Weighted clusters for the spin-1/2 Heisenberg model on a 4/9-depleted body-centred cubic lattice, J = (1, 0.6, 1)

Spins 1/2 sit on an infinite body-centred cubic lattice with 4/9 of its sites removed. Its 3D cell has five sites (A, B1, B2, C1, C2), and B1(−1,0,0) is B1 shifted by (−1,0,0) cells. Each cell's nine bonds form three symmetry classes:
class 1, J₁ = 1: A–B1, A–B1(−1,0,0), A–B1(0,1,0), A–B2, A–B2(1,0,0), A–B2(0,−1,0) (making sheets)
class 2, J₂ = 0.6: A–C1, A–C2(0,0,1) (making three-site paths)
class 3, J₃ = 1: C1–C2 (making dimers)
H = Σ J Sᵢ·Sⱼ counts each bond once, with ħ = 1. Bound the ground-state energy per site, e.

Bounds are rounded outwards (lower ones down, upper ones up), and a tiny safety margin can shift even round values. Gaps and percentages come from the printed numbers.

Let c₁, c₂, c₃ be the means of ⟨S·S⟩ over each class. Then e = 1.2 c₁ + 0.24 c₂ + 0.2 c₃. Adding angular momenta shows c₂ + c₃ ≥ −1 on a two-arm star (C1, A, C2), 6c₁ ≥ −2 on a six-arm star (A, B1, B2, B1(−1,0,0), B1(0,1,0), B2(1,0,0), B2(0,−1,0)) and 6c₁ + 2c₂ ≥ −5/2 on an eight-arm star. Multiplying by 0.2, 0.18 and 0.02 and summing gives e ≥ −0.6100.

Any state bounds e from above. These repeat a unit along the given cell vectors, perhaps with commuting or disjoint gates on top, so that interval arithmetic can evaluate them on the infinite lattice.
optimized unit | repeated by | e ≤
ten unentangled spins | (1,0,0) (0,1,0) (0,0,2) | −0.41 + 10⁻⁶
ten spins with 18 commuting gates exp(−iθSᶻSᶻ), one a bond, in local axes | (1,0,0) (0,1,0) (0,0,2) | −0.5397
one 16-site and two 2-site clusters | (2,0,0) (1,2,0) (1,0,1) | −0.5069
one 16-site and two 2-site clusters joined by four 4-site gates | (2,0,0) (1,0,−1) (0,2,0) | −0.5289

For Anderson's cluster bound, spread one cell's total couplings, 6 for c₁, 1.2 for c₂ and 1 for c₃, over the matching terms in a cluster, to make an operator W. Averaged over its symmetry copies, ⟨W⟩ = 5e in the ground state, so e ≥ λ/5 for its lowest eigenvalue λ. The weights can be tuned, and other terms added with weights that cancel over equivalent places, since neither changes that average. These are six of 41 clusters tried with tuned weights, each the best trade-off of bound and simplicity in its size range, except III, picked as a weaker contrast:
I, C1 with its two neighbours and three further sites: C1, A, C2, B2, B2(1,0,0), B2(0,−1,0)
II, a class-2 bond with six of its eight neighbours: A, C1, B2, B2(1,0,0), B2(0,−1,0), C2, B1(−1,0,0), B1(0,1,0)
III, a class-3 bond with its two neighbours and six further sites: C1, C2, A, A(0,0,−1), B2, B1(0,0,−1), B2(1,0,0), B2(0,−1,0), B1(−1,0,−1), B1(0,1,−1)
IV, A with its eight neighbours and two further sites: A, C1, C2(0,0,1), C2, C1(0,0,1), B1, B2, B1(−1,0,0), B1(0,1,0), B2(1,0,0), B2(0,−1,0)
V, A with its eight neighbours and four further sites: A, C1, C2(0,0,1), C2, C1(0,0,1), A(0,0,1), A(0,0,−1), B1, B2, B1(−1,0,0), B1(0,1,0), B2(1,0,0), B2(0,−1,0)
VI, A with its eight neighbours and six further sites: A, C1, C2(0,0,1), C2, C1(0,0,1), A(0,0,1), A(0,0,−1), C1(0,0,−1), C2(0,0,2), B1, B2, B1(−1,0,0), B1(0,1,0), B2(1,0,0), B2(0,−1,0)

The table has certified lower bounds on e, with the number of free weights in brackets. The gap is from a row's best bound to the best trial state's energy, relative to that energy's magnitude, 0.5397.
cluster | sites | bonds by class | equal weights | tuned weights | added pair terms | added four-site terms | gap | seconds
I | 6 | 3+1+1 | −0.6697 | none free | none free | none free | 24% | <0.1
II | 8 | 5+1+1 | −0.5935 | −0.5935 (2) | −0.5935 (7) | −0.5935 (49) | 10% | 0.2
III | 10 | 6+2+1 | −0.6678 | none free | none free | none free | 24% | <0.1
IV | 11 | 6+2+2 | −0.5685 | none free | none free | none free | 5.3% | <0.1
V | 13 | 6+4+2 | −0.5800 | −0.5678 (1) | −0.5678 (2) | none free | 5.2% | 0.8
VI | 15 | 6+6+2 | −0.6171 | −0.5678 (2) | −0.5678 (6) | not run | 5.2% | 7
On V, tuned weights close 30% of the gap from −0.5800, added pair terms none and added four-site terms none. The 8 sites of II beat the 10 of III by 0.0743.

Number the sites of IV from 1 to 11. Equal weights put 1 for c₁ on 1–6, 1–7, 1–8, 1–9, 1–10, 1–11; 0.6 for c₂ on 1–2, 1–3; 0.5 for c₃ on 2–4, 3–5. For total Sᶻ = 1/2, 3/2, 5/2, 7/2, 9/2, W's lowest levels are −2.8423, −2.8423, −2.8423, −2.4444, −2.0214, and no other sector goes below the least of them. Interval Cholesky factorization proves W ≥ −2.8423, so e ≥ −0.5685.

The best lower bound is the table's entry for V with tuned weights, whose certificate isn't printed. So −0.5678 ≤ e ≤ −0.5397, which is 0.1297 to 0.1578 below the unentangled state's −0.41. Quantum Monte Carlo on 1280 sites at temperature 1/40 gives an uncertified −0.5503 ± 0.0001, 62% of the way from the lower bound to the upper.
uncertified mean | optimum of cluster V | best trial state | difference × coefficient in e
c₁ | −0.3289 | −0.3087 | 0.0242
c₂ | −0.1463 | −0.1393 | 0.0017
c₃ | −0.6897 | −0.6792 | 0.0021
The last column adds up to 0.0280, which differs from cluster V's gap of 0.0281 owing to rounding.

Retuning cluster V, without added terms, at other values of J₂ gives these bounds, beside its uncertified means:
J₂ | e ≥ | c₁ | c₂ | c₃
0 | −0.5501 | −0.33 | 0.00 | −0.75
0.2 | −0.5520 | −0.33 | −0.05 | −0.74
0.4 | −0.5580 | −0.33 | −0.10 | −0.72
0.8 | −0.5813 | −0.33 | −0.19 | −0.65
1 | −0.5980 | −0.32 | −0.23 | −0.61
1.4 | −0.6396 | −0.31 | −0.29 | −0.54
Used as a trial state at another J₂, the original ground state has energy e + (0.4 c₂)(J₂ − 0.6), which can't be below that row's bound. Since e ≤ −0.5397, J₂ = 1.4 gives c₂ ≥ (−0.6396 + 0.5397)/0.32 ≥ −0.313 and J₂ = 0 gives c₂ ≤ (−0.5501 + 0.5397)/(−0.24) ≤ 0.044.